Choosing moments to bound the energy of a ring of 11 sites in the attractive Hubbard model

The 11 sites have one orbital each, and the 11 bonds are 1–2–…–11 and 1–11. The Hamiltonian is H = −t Σ hᵢⱼ + U Σ nᵢ↑nᵢ↓, where hᵢⱼ = Σσ (c†ᵢσ cⱼσ + h.c.) hops along a bond. Here t = 1 and U = −2, so energies are in units of t.

E₀ is the lowest energy of this finite lattice model with 13 electrons. Which of 10 families of constraints raise a lower bound on it most?

Bounds are rounded outwards (lower ones down, upper ones up), and in the table of candidates, shares between 1.5% and 2% are rounded down. Unless stated otherwise, gaps and percentages come from the printed numbers.

The one-electron levels are −2, −1.683 (twice), −0.831 (twice), 0.285 (twice), 1.310 (twice) and 1.919 (twice), so 13 free electrons leave an open shell, with three in the two orbitals at 0.285, at a total of −13.20. With the interaction, the best determinant found gives E₀ ≤ −20.868, and a Lanczos vector of spin 1/2 over 152,460 determinants gives E₀ ≤ −21.532. Their difference, 0.664, serves as the correlation energy.

A ground state chosen with total Sᶻ = ½ makes the matrix ⟨A†B⟩ positive semidefinite for A, B in any list of operators, and has ⟨A†(Σnᵢ − 13)⟩ = ⟨A†(Sᶻ − ½)⟩ = 0, so the least ⟨H⟩ under these conditions is a lower bound. The first list has 1, cᵢσ, nᵢ, nᵢ↑nᵢ↓, cᵢ↑cᵢ↓, the spins Sᵢ and their adjoints. Averaging over the 22 permutations of the sites that preserve H leaves 53 unknown moments, and the bound is −25.200, which up to rounding is the free value plus U for six pairs. No state has the optimal moments found. They make site 1 empty, single and double with probabilities p₀ = 0.364, p₁ = 0.091 and p₂ = 0.545, for which Cauchy–Schwarz limits √(⟨h₁₂⟩² + ⟨h₁,₁₁⟩²) to √(8p₁)(√p₀ + √p₂) = 1.14, yet they have √(1.200² + 1.200²) = 1.70.

At site 1 the equations of motion are
  [c₁↑, H] = −c₂↑ − c₁₁↑ − 2n₁↓c₁↑,
  [n₁↓c₁↑, H] = −2n₁↓c₁↑ − (n₁↓c₂↑ − S⁻₁c₂↓ + c†₂↓c₁↑c₁↓) − (n₁↓c₁₁↑ − S⁻₁c₁₁↓ + c†₁₁↓c₁↑c₁↓).
They suggest some of these 10 candidates, each taken together with adjoints, spin-rotated images and i ↔ j:
- Hubbard operators: nᵢ↓cᵢ↑ on the 11 sites
- bond hops: c†ᵢσ cⱼσ′ on the 11 bonds
- bond pairs: cᵢσ cⱼσ′ on the 11 bonds
- spin-dressed electrons: Sᶻᵢcⱼ↑ + S⁻ᵢcⱼ↓ on the 11 bonds
- pair-dressed holes: c†ⱼ↓cᵢ↑cᵢ↓ on the 11 bonds
- exchange operators: Sᵢ·Sⱼ on the 11 bonds
- assisted hops: Σσ (nᵢ,−σ − ½)c†ᵢσ cⱼσ on the 11 bonds
- distant charge dressings: nᵢcₖ↑ on the 11 pairs i, k two bonds apart
- distant pairs: cᵢσ cₖσ′ on the 11 pairs i, k two bonds apart
- three-site density matrices: ρ ⪰ 0 on the 11 connected triples

Each round tries every candidate left. The table gives the share of the remaining gap that it closes, and the best is kept. A row ends when its family is kept. Nothing tried in round 6 reaches 2%, so we stop there. Figures for sets whose bounds aren't printed use unrounded values.

candidate | round 1 | round 2 | round 3 | round 4 | round 5 | round 6
Hubbard operators | 80%
bond hops | 76% | 5% | 14% | 9% | 1.9% | 0.4%
bond pairs | 0% | 0% | 1% | <0.1% | 0% | 0%
spin-dressed electrons | 43% | 16% | 27% | 23%
pair-dressed holes | 0% | 10% | 27%
exchange operators | 0% | 0% | 0% | 0% | 0% | 0%
assisted hops | 35% | 0% | 0% | 0% | 0% | 0%
distant charge dressings | 0% | 15% | 13% | 9% | 12%
distant pairs | 0% | 0% | 0% | 0% | 0% | 0%
three-site density matrices | 72% | 16%

round | added | moments | largest block | seconds for the kept set | E₀ ≥ | gap/correlation energy
1 | Hubbard operators | 73 | 17 | 0.06 | −22.256 | 109%
2 | three-site density matrices | 169 | 17 | 0.1 | −22.139 | 91%
3 | pair-dressed holes | 221 | 23 | 0.2 | −21.977 | 67%
4 | spin-dressed electrons | 305 | 34 | 0.3 | −21.874 | 52%
5 | distant charge dressings | 432 | 45 | 0.6 | −21.834 | 45%

The distant charge dressings work together with the Hubbard operators: they raise the bound by under 0.001 in round 1, but by 0.107 in round 2. Once the Hubbard operators are in, the gain from bond hops falls from 2.793 to 0.034. Leaving one family out of the final set multiplies its gap by 1.74 (Hubbard operators), 1.32 (three-site density matrices), 1.32 (pair-dressed holes), 1.34 (spin-dressed electrons) and 1.13 (distant charge dressings).

Here are some uncertified moments of the optima found, beside the symmetry-averaged trial state's. Spin correlations are left out where the energy needn't fix them yet.

moment | round 1 | round 2 | round 5 | trial state
⟨n₁↑n₁↓⟩ | 0.447 | 0.434 | 0.425 | 0.411
⟨h₁₂⟩ | 1.129 | 1.145 | 1.134 | 1.136
⟨S₁·S₂⟩ | – | −0.093 | −0.091 | −0.092

The mean occupations per one-electron orbital, each rounded on its own, are:

level | round 1 | round 2 | round 5 | trial state
−2.000 | 1.991 | 1.978 | 1.959 | 1.967
−1.683 | 1.986 | 1.973 | 1.969 | 1.963
−0.831 | 1.940 | 1.979 | 1.965 | 1.947
0.285 | 1.335 | 1.381 | 1.406 | 1.463
1.310 | 0.184 | 0.144 | 0.129 | 0.083
1.919 | 0.061 | 0.033 | 0.051 | 0.060

With the multipliers checked in interval arithmetic, the families kept give −21.834 ≤ E₀ ≤ −21.532. For other values of U, here is the bracket with the first list and Hubbard operators, and the share of it that one more family closes.

U | −8 | 1 | 2 | 4 | 8 | 16
E₀ ≤ | −52.987 | −9.547 | −6.211 | −0.330 | 9.530 | 26.793
E₀ ≥ | −54.824 | −9.849 | −6.911 | −1.721 | 7.408 | 24.232
bond hops | 2% | 1% | 7% | 12% | 8% | 2%
bond pairs | 0% | 0% | 0% | 0% | 0% | 0%
spin-dressed electrons | 13% | 46% | 50% | 52% | 55% | 56%
pair-dressed holes | 20% | 3% | 2% | 3% | 3% | 1%
exchange operators | 0% | 0% | 0% | 0% | 0% | 0%
assisted hops | 4% | 0% | 0% | 8% | 33% | 60%
distant charge dressings | 13% | 14% | 12% | 8% | 6% | 4%
distant pairs | 0% | 0% | 0% | 0% | 0% | 0%
three-site density matrices | 60% | 10% | 24% | 44% | 64% | 78%